Lowest level of a decomino with free and attractive walls

· · A · ·
B C D E F
G H I J ·

In the union of these 10 unit squares, a particle has the energy ∫|∇ψ|² + ∮αψ², so that ∂ψ/∂n + αψ = 0 on the boundary. Here α = −2 along the top of BC and the top of EF; and α = 0 (free, or Neumann) on every other wall. Bound the lowest eigenvalue λ, in the continuum. Which shared edges matter most to the lower bound?

Bounds are rounded outwards (lower ones down, upper ones up). Gaps and losses come from the printed bounds.

A constant ψ gives λ ≤ (−2×4)/10 = −4/5. Along a straight run of squares, the energy per unit probability is at least the lowest level of an interval with the same length and end coefficients.

direction | runs | length | α at the ends | level ≥
along x | A | 1 | 0, 0 | 0
along x | BCDEF | 5 | 0, 0 | 0
along x | GHIJ | 4 | 0, 0 | 0
along y | ADI | 3 | 0, 0 | 0
along y | BG, CH, EJ | 2 | −2, 0 | −4.006
along y | F | 1 | −2, 0 | −4.266

No square's two runs are cheaper than F's, so slicing gives λ ≥ −4.266.

From above, try a piecewise bilinear ψ with these corner values:

 ·  ·  1  0  ·  ·
 3  2  1  3 15 19
 0  0  0  1  2  4
 0  0  0  0  0  ·

Summed over A to J, ∫|∇ψ|² = (24 + 40 + 16 + 28 + 712 + 1234 + 0 + 0 + 4 + 16)/6 = 1037/3 and ∫ψ² = (66 + 76 + 28 + 70 + 1318 + 4216 + 0 + 0 + 4 + 28)/36 = 2903/18. The integral of ψ² is 392 where α = −2. So λ ≤ −7890/2903 ≤ −2.717.

Hersch's method gives each shared edge its own number p, and adds p∫ψ² over that edge to the energy on one side and −p∫ψ² on the other, which changes nothing in total. Each square then separates into intervals with these Robin coefficients at their ends (α at walls), and λ is at least the lowest square's level. The table gives each interval's two coefficients and its ground state, with rounded constants and coordinates measured within the square, and adds up the exact levels, each rounded down.

square | x ends: ground state | y ends: ground state | level ≥
A | (0, 0): 1 | (−1.86, 0): cosh(1.94(1−y)) | −3.759
B | (0, 0.26): cos(0.489x) | (1.92, −2): cosh(2.00y + 1.9) | 0.238 − 4.007 = −3.769
C | (−0.26, 0.87): sin(0.564(1−x) + 0.57) | (1.1, −2): cosh(2.02y + 0.61) | 0.317 − 4.084 = −3.767
D | (−0.87, −2.49): cosh(2.55x − 0.36) | (1.82, 1.86): cos(1.67y − 0.83) | −6.515 + 2.783 = −3.732
E | (2.49, −0.6): sin(0.491x + 0.19) | (2, −2): exp(2y) | 0.241 − 4.000 = −3.759
F | (0.6, 0): cos(0.705(1−x)) | (0, −2): cosh(2.07y) | 0.497 − 4.266 = −3.769
G | (0, 0.22): cos(0.453x) | (0, −1.92): cosh(1.99y) | 0.204 − 3.971 = −3.767
H | (−0.22, −1.25): cosh(1.45x − 0.15) | (0, −1.1): cosh(1.28y) | −2.107 − 1.647 = −3.754
I | (1.25, −0.62): sinh(0.346x + 0.28) | (0, −1.82): cosh(1.90y) | −0.120 − 3.621 = −3.741
J | (0.62, 0): cos(0.715(1−x)) | (0, −2): cosh(2.07y) | 0.510 − 4.266 = −3.756

Hence λ ≥ −3.769, set by B and F. Subdividing tightens this. Each row below uses the optimal p on its grid for the lower bound, and Rayleigh–Ritz with piecewise biquadratic functions for the upper one. Graded parts grow as 1:3:5:… from both ends.

parts per side | numbers p | functions | lower | upper | gap/(−upper) | time
1 | 12 | 57 | −3.766 | −3.651 | 3.1% | 6 ms
2 equal | 64 | 193 | −3.745 | −3.709 | 0.97% | 20 ms
4 graded | 288 | 705 | −3.7280 | −3.7191 | 0.24% | 30 ms
8 graded | 1216 | 2689 | −3.7232 | −3.7209 | 0.062% | 0.1 s
16 graded | 4992 | 10497 | −3.72177 | −3.72121 | 0.015% | 0.6 s

The undivided squares give −3.766 with optimal p. Here one edge at a time is held at p = 0, a plain Neumann cut, and the others are re-optimized.

edge | size of its best p | λ ≥ | loss
E–F | 0.60 | −4.266 | 0.500
D–E | 2.50 | −4.130 | 0.364
C–D | 0.87 | −3.995 | 0.229
B–C | 0.26 | −3.984 | 0.218
E–J | 2.00 | −3.830 | 0.064
A–D | 1.86 | −3.787 | 0.021
D–I | 1.83 | −3.783 | 0.017
B–G | 1.92 | −3.781 | 0.015
I–J | 0.62 | −3.767 | 0.001
H–I | 1.25 | −3.767 | 0.001
C–H | 1.11 | −3.767 | 0.001
G–H | 0.22 | −3.766 | <0.001

The largest p, 2.50 at D–E, isn't the most needed: its two squares hold 23% of the best trial state, and those of E–F hold 97%.